Temple and Lehmann bounds for a charge screened by a Gaussian cloud in the s wave

In the continuum in three dimensions, H = −½∇² + V(r) in atomic units, with V(r) = −erfc(0.05r)/r. Bound the lowest level E with ℓ = 0, using N-term polynomials in r times r e^(−r) or in r² times r e^(−0.3r²) as reduced radial functions. Errors are relative to the binding energy.

Bounds are rounded outwards (lower ones down, upper ones up). Errors and the gap come from the printed numbers; errors marked "under" are worst cases, rounded up.

Temple's bound, E ≥ ⟨H⟩ − σ²/(ρ − ⟨H⟩) with σ² = ⟨H²⟩ − ⟨H⟩², follows from (H − E)(H − ρ) ≥ 0. It needs a ρ above ⟨H⟩ and no higher than the rest of this sector's spectrum. Interval arithmetic shows V ≥ −1/r. That Coulomb potential, a constant plus ½[−b/r] with b = 2, adds ½[−b²/(2n + 2)²] to that constant for n nodes. It therefore has its second level at ½[−(2/4)²] ≈ −0.1250, so take ρ = −0.125. For reference, node counting gives −0.443721372 < E < −0.443721371. The tables give the N-term Ritz upper bound, that state's variance and Temple bound, and Lehmann's lower bound. Brackets give errors from the middle of the node count's interval.

For u = r e^(−r), Hu/u = 1/r − 0.5 − erfc(0.05r)/r. ⟨1/r⟩ = 1 and ⟨erfc(0.05r)/r⟩ ≈ 0.943721302, so ⟨H⟩ ≈ −0.443721302. The square is 1/r² − 1/r + 0.25 − 2 erfc(0.05r)/r² + erfc(0.05r)/r + erfc²(0.05r)/r², so ⟨H²⟩ ≈ 2.0000000 − 1.0000000 + 0.2500000 − 3.8873026 + 0.9437213 + 1.8904699 ≈ 0.1968886 and σ² ≈ 2.904×10⁻⁸, from unrounded values. Temple subtracts (2.904×10⁻⁸)/0.3187 ≈ 9.112×10⁻⁸.
With u normalized and ru added, the matrices of 1, H and H² are S ≈ [[1, 1.5], [1.5, 3]], H ≈ [[−0.443721, −0.665721], [−0.665721, −0.83179]] and G ≈ [[0.196889, 0.295387], [0.295387, 1.14722]]. From the unrounded entries, Ritz's equation is λ² + 0.221052834λ − 0.0988027686 ≈ 0. Lehmann's bound, the best Temple bound in the span, is the root below ρ of det(G − ρH − λ(H − ρS)), here λ² − 2.33645855λ − 1.23362531 ≈ 0.
N | Ritz | its σ² | its Temple bound | Lehmann
1 | −0.443721302 (0.000016%) | 2.904×10⁻⁸ | −0.443721394 (5.1×10⁻⁶%) | −0.443721394 (5.1×10⁻⁶%)
2 | −0.443721341 (6.9×10⁻⁶%) | 6.79×10⁻⁸ | −0.44372156 (0.000042%) | −0.443721391 (4.4×10⁻⁶%)
3 | −0.4437213699 (under 5×10⁻⁷%) | 9.33×10⁻⁹ | −0.443721400 (6.4×10⁻⁶%) | −0.4437213745 (6.8×10⁻⁷%)
At N = 3, the Ritz state's innermost 1% of probability carries 78% of σ², and its outermost 1% carries 4%.

For u = r e^(−0.3r²), Hu/u = 0.9 − 0.18r² − erfc(0.05r)/r. ⟨r²⟩ = 5/2 = 2.5 and ⟨erfc(0.05r)/r⟩ ≈ 0.817737, so ⟨H⟩ ≈ −0.367737. The square is 0.81 − 0.324r² + 0.0324r⁴ − 1.8 erfc(0.05r)/r + 0.36r erfc(0.05r) + erfc²(0.05r)/r², so ⟨H²⟩ ≈ 0.810000 − 0.810000 + 0.337500 − 1.471927 + 0.473822 + 1.104682 ≈ 0.44408 and σ² ≈ 0.3088. Temple subtracts 0.3088/0.2427 ≈ 1.2724.
Adding r²u gives S ≈ [[1, 2.5], [2.5, 10.4167]], H ≈ [[−0.367737, −0.941171], [−0.941171, −0.833414]] and G ≈ [[0.444077, 0.604959], [0.604959, 2.97589]]. From the unrounded entries, Ritz's equation is λ² − 0.01004394λ − 0.1390384 ≈ 0. Lehmann's is λ² + 0.200847λ − 1.77957 ≈ 0.
N | Ritz | its σ² | its Temple bound | Lehmann
1 | −0.367 (17%) | 0.309 | −1.65 (272%) | −1.65 (272%)
2 | −0.36789 (17%) | 0.30168 | −1.61 (263%) | −1.439 (224%)
3 | −0.4119 (7.2%) | 0.283 | −1.399 (215%) | −1.072 (142%)
4 | −0.413 (6.9%) | 0.293 | −1.431 (222%) | −1.034 (133%)
6 | −0.425 (4.2%) | 0.290 | −1.392 (214%) | −0.907 (104%)
8 | −0.431 (2.9%) | 0.2847 | −1.362 (207%) | −0.844 (90%)
At N = 8 (1.4 s), the Ritz state's innermost 1% of probability carries 82% of σ², and its outermost 1% carries 1%.

With ρ = −0.125, the tables give at best −0.4437213745 ≤ E ≤ −0.4437213699, a gap of 1.0×10⁻⁶%.